Ground-state bootstrap of a chain of quartic oscillators

On the whole of ℝ⁴, with ħ = 1, H = ½(p_x² + p_y² + p_z² + p_w²) + V and
  V = (x² + y² + z² + w²) + (x⁴ + y⁴ + z⁴ + w⁴) + 0.25(x²y² + y²z² + z²w²) − x.
Bound the ground energy E₀ on both sides.

Bounds, including derived ones, are rounded outwards (lower ones down, upper ones up). Widths, growth factors and percentages come from the printed numbers, and keep two significant digits.

Expanded, V = x⁴ + 0.25x²y² + y⁴ + 0.25y²z² + z⁴ + 0.25z²w² + w⁴ + x² + y² + z² + w² − x. The ground state is invariant under w → −w, z → −z and y → −y. The partial derivatives of V are
  V_x = 4x³ + 0.5xy² + 2x − 1
  V_y = 0.5x²y + 4y³ + 0.5yz² + 2y
  V_z = 0.5y²z + 4z³ + 0.5zw² + 2z
  V_w = 0.5z²w + 4w³ + 2w
Stationarity, ⟨[H, O]⟩ = 0, gives
  O = xp_x: ⟨p_x²⟩ = 4⟨x⁴⟩ + 0.5⟨x²y²⟩ + 2⟨x²⟩ − ⟨x⟩
  O = yp_y: ⟨p_y²⟩ = 0.5⟨x²y²⟩ + 4⟨y⁴⟩ + 0.5⟨y²z²⟩ + 2⟨y²⟩
  O = zp_z: ⟨p_z²⟩ = 0.5⟨y²z²⟩ + 4⟨z⁴⟩ + 0.5⟨z²w²⟩ + 2⟨z²⟩
  O = wp_w: ⟨p_w²⟩ = 0.5⟨z²w²⟩ + 4⟨w⁴⟩ + 2⟨w²⟩
  O = p_x: 4⟨x³⟩ + 0.5⟨xy²⟩ + 2⟨x⟩ − 1 = 0
So E₀ = ⟨ε⟩, with ε = 3x⁴ + 0.75x²y² + 3y⁴ + 0.75y²z² + 3z⁴ + 0.75z²w² + 3w⁴ + 2x² + 2y² + 2z² + 2w² − 1.5x.

Every state has ⟨O†O⟩ ≥ 0, and the ground state also has ⟨O†[H, O]⟩ ≥ 0, as O cannot lower its energy. For O = ∂_x + W, with a polynomial W, these are ⟨P⟩ ≥ 0 and ⟨N⟩ ≥ 0, where
  P = xV_x + W² − W_x, N = ½V_xx − 2WV_x + 0.5|∇W|², and likewise in the other variables.

From below:
  O = ∂_x − 0.5 + 1.8x + 0.4x²: P₁ = 4.16x⁴ + 0.5x²y² + 1.44x³ + 4.84x² − 3.6x − 1.55
  O = ∂_y + 1.8y: P₂ = 0.5x²y² + 4y⁴ + 0.5y²z² + 5.24y² − 1.8
  O = ∂_z + 1.8z: P₃ = 0.5y²z² + 4z⁴ + 0.5z²w² + 5.24z² − 1.8
  O = ∂_w + 1.8w: P₄ = 0.5z²w² + 4w⁴ + 5.24w² − 1.8
  ε − 0.5P₁ − 0.5P₂ − 0.5P₃ − 0.5P₄ = 0.92x⁴ + 0.25x²y² + y⁴ + 0.25y²z² + z⁴ + 0.25z²w² + w⁴ − 0.72x³ − 0.42x² − 0.62y² − 0.62z² − 0.62w² + 0.3x + 3.475
This equals 3.1 + vᵀGv, where the positive pivots of G's Gaussian elimination show that it is a sum of squares:
  v = (w², z², y², x², x, 1), G = [1, 0.125, 0, 0, 0, −0.31; 0.125, 1, 0.125, 0, 0, −0.31; 0, 0.125, 1, 0.125, 0, −0.31; 0, 0, 0.125, 0.92, −0.36, −0.33; 0, 0, 0, −0.36, 0.24, 0.15; −0.31, −0.31, −0.31, −0.33, 0.15, 0.375], pivots ≈ 1.0, 0.98, 0.98, 0.90, 0.097, 0.020
Hence E₀ ≥ 3.1.

From above:
  O = ∂_x + 2.6x: N₅ = −20.8x⁴ − 2.6x²y² − 4.4x² + 0.25y² + 5.2x + 4.38
  O = ∂_y + 2.5y: N₆ = −2.5x²y² − 20y⁴ − 2.5y²z² + 0.25x² − 4y² + 0.25z² + 4.125
  O = ∂_z + 2.5z: N₇ = −2.5y²z² − 20z⁴ − 2.5z²w² + 0.25y² − 4z² + 0.25w² + 4.125
  O = ∂_w + 2.5w: N₈ = −2.5z²w² − 20w⁴ + 0.25z² − 4w² + 4.125
  −ε − 0.21N₅ − 0.22N₆ − 0.22N₇ − 0.23N₈ − 0.11V_x = 1.368x⁴ + 0.346x²y² + 1.4y⁴ + 0.35y²z² + 1.4z⁴ + 0.375z²w² + 1.6w⁴ − 0.44x³ − 0.055xy² − 1.131x² − 1.2275y² − 1.2325z² − 1.135w² + 0.188x − 3.57355
This equals −4.43 + vᵀGv:
  v = (w², z², y², x², x, 1), G = [1.6, 0.1875, 0, 0, 0, −0.5675; 0.1875, 1.4, 0.175, 0, 0, −0.61625; 0, 0.175, 1.4, 0.173, −0.0275, −0.61375; 0, 0, 0.173, 1.368, −0.22, −0.59; 0, 0, −0.0275, −0.22, 0.049, 0.094; −0.5675, −0.61625, −0.61375, −0.59, 0.094, 0.85645], pivots ≈ 1.6, 1.4, 1.4, 1.3, 0.014, 0.019
Hence E₀ ≤ 4.43.

Give weight 1 to x, y, z and w and weight 2 to each momentum. Both conditions, for all O up to a total weight, and stationarity, for products of two such O, form a semidefinite program in the moments. Its least and greatest ⟨H⟩ bound E₀, and its duals are checked exactly. The width between the bounds is relative to the zero-point energy, E₀ − min V ≈ 3.85.

constraints | free moments | lower | upper | width | seconds
⟨V⟩ with position moments only | 19 | −0.2149 | none | — | 0.03
weight 2, without ⟨O†[H, O]⟩ ≥ 0 | 18 | 3.18 | none | — | 0.05
weight 2 (19 operators) | 25 | 3.18 | 4.40 | 0.32 | 0.07
weight 3 (55 operators) | 82 | 3.6361 | 3.672 | 0.0093 | 0.4
weight 4 (140 operators) | 190 | 3.6389758 | 3.63932 | 8.9×10⁻⁵ | 6

Trial states give E₀ ≤ 3.63919 (Hartree product) and E₀ ≤ 3.6389848 (15 oscillator states a variable).

With constraints left out at weight 3, each bound's distance from the opposite end of the best interval, [3.6389758, 3.6389848], grows by the factor in brackets:

restriction | lower | upper
momenta appear in no product | 3.6291 (×3.4) | 4.40 (×23)
no O above weight 2 mixes three variables | 3.6361 (×1.0) | 3.672 (×1.0)
⟨O†[H, O]⟩ ≥ 0 only to weight 2, stationarity kept | 3.18 (×160) | 4.40 (×23)
no O of weight 3 acts on y | 3.51 (×45) | 3.86 (×6.7)
no O of weight 3 acts on w | 3.51 (×45) | 3.87 (×7.0)

The same constraints bound other means. The further columns are uncertified.

mean of | certified at weight 3 | a loose optimum at weight 2, without ⟨O†[H, O]⟩ ≥ 0 | Hartree product state
x | [0.2090, 0.2142] | 0.18 | 0.21
x² | [0.2651, 0.2698] | 0.30 | 0.27
y² | [0.2248, 0.2297] | 0.27 | 0.23
z² | [0.2251, 0.2301] | 0.27 | 0.23
w² | [0.2272, 0.2323] | 0.28 | 0.23
x²y² | [0.0588, 0.0658] | 0.081 | 0.061
z²w² | [0.0508, 0.0580] | 0.076 | 0.053
y²w² | [0.0510, 0.0585] | 0.076 | 0.053
x⁴ | [0.1930, 0.1985] | 0.12 | 0.19

The covariance of x² and y² is in [−0.0032, 0.0063], which leaves its sign open. O = w − 0.01z²w has zero mean, ⟨O[H, O]⟩ ≤ 0.4978 and ⟨O²⟩ ≥ 0.2261, so E₁ − E₀ ≤ 2.202 (diagonalization gives 2.153). A Gaussian with variances 0.22, 0.22, 0.23 and 0.23, centred at (0.2, 0, 0, 0), gives E₀ ≤ 3.6657, above the best upper bound by 0.69% of the zero-point energy.